Six-state clock model on the Cairo pentagonal lattice, with J₁, J₂ and J₃

The infinite Cairo pentagonal lattice has sites (0,0), (4,4) of type A and (1,−3), (−3,−1), (3,1), (−1,3) of type B, repeated with periods (8,0) and (0,8), with metric R² = x² + y². Each site has an angle φ that is a multiple of 60°, and H = Σ 2J cos(φᵢ − φⱼ), counting each pair once, with couplings labelled by symmetry class.

class | R² | example | pairs per site
1 | 8 | (5,−1) to (3,1), B–B | 1/3
2 | 10 | (0,0) to (3,1), A–B | 4/3
3 | 20 | (3,1) to (−1,3), B–B | 4/3

Bound the ground-state energy per site, E₀, for (J₁, J₂, J₃) = (5, −2, 2), (4, 1, 1), (5, −3, −3) and (−8, −5, 3).

With spatial averages C = ⟨2cos(φᵢ − φⱼ)⟩, the energy per site is E = (1/3)J₁C₁ + (4/3)J₂C₂ + (4/3)J₃C₃. An inequality that holds in every state of a small cluster can be averaged over all the cluster's symmetry images. That makes it a linear constraint on these moments in any configuration, periodic or not. Below, a, b, c, … are the values on a cluster's sites, in order, and brackets give the classes of their pairs. Each step adds a constraint that the last optimum violates, and minimizes E again. The steps were picked from a wider search, with the final certificate known.

For (5, −2, 2), E = (5/3)C₁ − (8/3)C₂ + (8/3)C₃. Term by term, E ≥ −14 at the moments (C₁, C₂, C₃) = (−2, 2, −2).
On the right triangle a (0,0), b (3,1), c (−1,3) [ab, ac in class 2; bc in 3], with [ab] for 2cos(a − b), −[ab] − [ac] + 2[bc] ≥ −4 in all 6³ states, so L₁ = 2 − C₂ + C₃ ≥ 0. It was −2 at the last optimum; now linear programming gives E ≥ −26/3 at (−2, 2, 0).
On the sites of L₁, −[ab] − 2[ac] + [bc] ≥ −4 in all 6³ states, so L₂ = 4 − 3C₂ + C₃ ≥ 0. It was −2, but (−2, 1, −1) still reaches −26/3.
On the triangle a (3,1), b (−1,3), c (1,5) [bc in 1; ab, ac in 3], [ab] + [ac] + 2[bc] ≥ −4 in all 6³ states, so L₃ = 2 + C₁ + C₃ ≥ 0. It was −1; now E ≥ −7 at (−1, 1, −1).
The certificate is E + 7 = (1/6)L₁ + (5/6)L₂ + (5/3)L₃, in which no term is negative. From above, a search of periodic cells suggests φ = 300° at (7,3), (1,5); φ = 240° at (3,1), (4,4); φ = 180° at (−3,−1), (0,0); φ = 120° at (1,−3), (−1,3); φ = 60° at (5,−1), (−4,4); otherwise φ = 0°, with periods (8,8), (8,−8) (12-site cell). Per cell 2cos(φᵢ − φⱼ) sums to −8 over 4, 20 over 16 and 0 over 16 pairs, and the moments are (−2, 5/4, 0), so −7 ≤ E₀ ≤ −20/3. The gap, (1/6)·(3/4) + (5/6)·(1/4) = 1/3, comes from L₁ = 3/4 and L₂ = 1/4. The search did not close it.
Relative to the ordering energy (a uniformly random configuration’s energy minus this one’s), 20/3, the gap went 110%, 30%, 30%, 5.0%, and dropping one constraint widens it to 6.7% (L₁), 30% (L₂) or 30% (L₃). The simpler choice of φ = 120° where x ≡ 3, 5 mod 8; φ = 60° for 0, 4; otherwise φ = 0° (6-site cell) has moments (2, 1, −1), so the certificate's nonzero term is L₃ = 3, and it lies (5/3)·3 = 5 above the lower bound.

For (4, 1, 1), E = (4/3)C₁ + (4/3)C₂ + (4/3)C₃. With L₁ to L₃, E ≥ −16/3 at (−2, −2, 0).
On the sites of L₁, [ab] + 2[ac] + [bc] ≥ −4 in all 6³ states, so L₄ = 4 + 3C₂ + C₃ ≥ 0. It was −2; now E ≥ −40/9 at (−2, −4/3, 0).
On a (0,0), b (3,1), c (−1,3), d (4,4), e (1,5), add these lines, whose means follow the arrows:
  [ce] → C₁
  3([ab] + [ac] + [bd] + [de]) → 12C₂
  2([bc] + [be]) → 4C₃
Over 6⁵ states the least sum is −17, so L₅ = 17 + C₁ + 12C₂ + 4C₃ ≥ 0. It was −1; now E ≥ −13/3 at (−2, −5/4, 0).
The certificate is E + 13/3 = (8/9)L₃ + (1/9)L₅ + (1/3)(2 + C₁). Take φ = 300° at (0,0), (−5,1); φ = 240° at (7,3), (1,5); φ = 180° at (3,1), (−4,4); φ = 120° at (−3,−1), (0,8); φ = 60° at (1,−3), (−1,3); otherwise φ = 0°, with periods (8,8), (8,−8) (12-site cell). Per cell 2cos(φᵢ − φⱼ) sums to −8 over 4, −20 over 16 and 0 over 16 pairs, which matches the optimum, so E₀ = −13/3.
Relative to the ordering energy, 13/3, the gap went 23%, 2.6%, 0, and dropping one constraint reopens it to 41% (L₃) or 2.6% (L₅). For general couplings the multipliers are (12J₃ − 4J₂)/9 on L₃, J₂/9 on L₅ and (J₁ + J₂ − 4J₃)/3 on (2 + C₁). Varying J₂ alone, the proof holds for 0 ≤ J₂ ≤ 3. Below 0 the structure is beaten by φ = 300° at (7,3), (1,5); φ = 240° at (3,1), (4,4); φ = 180° at (−3,−1), (0,0); φ = 120° at (1,−3), (−1,3); φ = 60° at (5,−1), (−4,4); otherwise φ = 0°, with periods (8,8), (8,−8) (12-site cell), with moments (−2, 5/4, 0).

For (5, −3, −3), E = (5/3)C₁ − 4C₂ − 4C₃. With L₁ to L₅, E ≥ −58/3 at (−2, 2, 2).
On the sites of L₃, −3[ab] − 3[ac] + 2[bc] ≥ −8 in all 6³ states, so L₆ = 4 + C₁ − 3C₃ ≥ 0. It was −4; now E ≥ −38/3 at (2, 2, 2).
The certificate is E + 38/3 = L₂ + (5/3)L₆ + (2 − C₂). Take φ = 0° everywhere. Per cell 2cos(φᵢ − φⱼ) sums to 4 over 2, 16 over 8 and 16 over 8 pairs, which matches the optimum, so E₀ = −38/3.
Relative to the ordering energy, 38/3, the gap went 53%, 0, and dropping one constraint reopens it to 11% (L₂) or 53% (L₆). As C₁ = 2 + 3L₂ + L₆ − 9(2 − C₂), and C₁ ≤ 2 always, any configuration within ε of E₀ has 2 − 9ε ≤ C₁ ≤ 2.

For (−8, −5, 3), E = −(8/3)C₁ − (20/3)C₂ + 4C₃. With L₁ to L₆, E ≥ −16 at (2, 1, −1).
The certificate is E + 16 = (8/3)L₁ + (4/3)L₂ + (8/3)(2 − C₁). Take φ = 120° where x ≡ 3, 5 mod 8; φ = 60° for 0, 4; otherwise φ = 0° (6-site cell). Per cell 2cos(φᵢ − φⱼ) sums to 4 over 2, 8 over 8 and −8 over 8 pairs, which matches the optimum, so E₀ = −16.
Relative to the ordering energy, 16, dropping one constraint reopens the gap to 11% (L₁) or 17% (L₂). For general couplings the multipliers are (2J₂ + 6J₃)/3 on L₁, (−2J₂ − 2J₃)/3 on L₂ and −J₁/3 on (2 − C₁). Varying J₃ alone, the proof holds for 5/3 ≤ J₃ ≤ 5. Below 5/3 the structure is beaten by φ = 0° everywhere, with moments (2, 2, 2). Above 5 it is beaten by φ = 60° where x ≡ 0 mod 8; φ = 0° for 4; φ = 300° for 1, 7; otherwise φ = 120° (6-site cell), with moments (2, 0, −2).

The searches whose results were kept took 0.1 s.